Bounds on the magnetization curve of the mixed-spin (1/2, 3/2) Heisenberg antiferromagnet on the rhombus-decorated square lattice

Spins 1/2 (A sites) and 3/2 (B sites) sit on the infinite square lattice with every bond replaced by two paths of two bonds. Its 2D cell has five sites (A, B1 to B4), and B1(0,1) is B1 shifted by (0,1) cells. Each cell's eight bonds are equivalent, with J = 1: A–B1, A–B1(0,1), A–B2, A–B2(1,0), A–B3, A–B3(−1,0), A–B4, A–B4(0,1).
H = Σ J Sᵢ·Sⱼ − h Σ Sᶻᵢ counts each bond once, with ħ = 1. Bound the ground-state energy per site e at every h ≥ 0, and the field h* at which all spins become polarized.

Decimal bounds and ranges are rounded outwards (lower ends down, upper ends up). Gaps come from the rounded bounds.

Let c be the mean of ⟨S·S⟩ over the bonds, and m that of ⟨Sᶻ⟩, which by site letter is m = (1/5)m(A) + (4/5)m(B). Then e = (8/5)c − hm. A piece with total spin T has Tᶻ ≤ T, so any rising line under its levels, plotted against T, is an operator inequality in Tᶻ. Averaged over the piece's symmetry copies, it holds for these means in any state. S₁, S₂, … are a piece's spins as listed, and a sum of spins shares its letter with its quantum number.

The bond A–B1 has levels −5/4, 3/4 at T = 1, 2, so c ≥ max[−5/4, 2m(A) + 2m(B) − 13/4].
(a) On the eight-arm star {A, B1, B2, B3, B4, B1(0,1), B2(1,0), B3(−1,0), B4(0,1)}, K = S₂+…+S₉ and T = S₁+K give S₁·K = (1/2)T(T+1) − (1/2)K(K+1) − 3/8. Its lowest level for each T is −1, −3/2, −2, −5/2, −3, −7/2, −4, −9/2, −5, −11/2, −6, −13/2, 6 at T = 1/2, 3/2, 5/2, 7/2, 9/2, 11/2, 13/2, 15/2, 17/2, 19/2, 21/2, 23/2, 25/2, and Tᶻ averages to m(A) + 8m(B). So
  8c ≥ max[−13/2, (25/2)m(A) + 100m(B) − 601/4].
(b) On the square {A, A(1,0), B3, B2(1,0)} (opposite corners first), K = S₁+S₂, L = S₃+S₄ and T = K+L give K·L = (1/2)T(T+1) − (1/2)L(L+1) − (1/2)K(K+1). Its lowest level for each T is −2, −3, −4, −1, 3 at T = 0, 1, 2, 3, 4, and Tᶻ averages to 2m(A) + 2m(B). So
  4c ≥ max[−4, 6m(A) + 6m(B) − 10, 8m(A) + 8m(B) − 13].

Minimizing e under these, with c ≤ 3/4, |m(A)| ≤ 1/2 and |m(B)| ≤ 3/2, gives a broken line:
h | optimal c | optimal m(A), m(B) | e ≥
0 to 525/43 | −13/16 | −5/14, 83/56 | −13/10 − (39/35)h
525/43 to 100/7 | −1/4 | 1/50, 37/25 | −2/5 − (297/250)h
above 100/7 | 3/4 | 1/2, 3/2 | 6/5 − (13/10)h
As e is concave in h, and its slope is at least −13/10, only the corners need proof, each by a positive combination of the inequalities:
  h = 0: e = (8/5)c ≥ −13/10
  h = 525/43: e = (9/215)(16c − 25m(A) − 200m(B)) + (20/43)(2c − 3m(A) − 3m(B)) ≥ −5409/430 − 100/43 = −6409/430
  h = 100/7: e = (40/49)(c − 2m(A) − 2m(B)) + (12/245)(16c − 25m(A) − 200m(B)) ≥ −130/49 − 3606/245 = −608/35

Trial states give upper bounds. In the cone state the spins have azimuth 0° at A, 180° at B1, 180° at B2, 180° at B3, 180° at B4 in every cell, and one polar angle θ. So e ≤ −(6/5) sin²θ + (6/5) cos²θ − (13/10)h cos θ, which is least at cos θ = (13/48)h, up to 1.
State 1 has A down and the rest up: c = −3/4 and m = 11/10, so e ≤ −6/5 − (11/10)h.
State 2 has all spins up: c = 3/4 and m = 13/10, so e ≤ 6/5 − (13/10)h.

The pieces are added one at a time below. Gaps are relative to 1.200, the size of the trial energy at h = 0. The last column is what the inequalities allow once e is at most the trial energy, before that is rounded.
h | e ≥ from bonds | with (a) | with (b) | e ≤ | gap | m over its saturated value
0 | −2.000 | −1.300 | −1.300 | −1.200 (state 1) | 8.3% | ≤ 0.87
2.5 | −4.750 | −4.113 | −4.086 | −3.950 (state 1) | 11% | 0.81 to 0.87
5 | −7.500 | −6.925 | −6.872 | −6.700 (state 1) | 14% | 0.83 to 0.88
7.5 | −10.250 | −9.738 | −9.658 | −9.450 (state 1) | 17% | 0.83 to 0.90
10 | −13.000 | −12.550 | −12.443 | −12.200 (state 1) | 20% | 0.83 to 0.93
12.5 | −15.750 | −15.363 | −15.250 | −15.050 (state 2) | 17% | 0.84 to 1.00

Above h = 100/7 the lower bound equals the polarized state's energy, so h* ≤ 100/7. The cone is lower than that state up to h = 48/13. Small tilts εu, with u = 9, −1, −1, −1, −1 on A, B1, B2, B3, B4, do better. As Σ(uᵢ − uⱼ)² is 800, they change a cell's energy by ε²/2 times hΣSᵢuᵢ² − ΣJSᵢSⱼ(uᵢ − uⱼ)² = (93/2)h − 600, which is negative for h < 400/31. So 12.903 ≤ h* ≤ 14.286.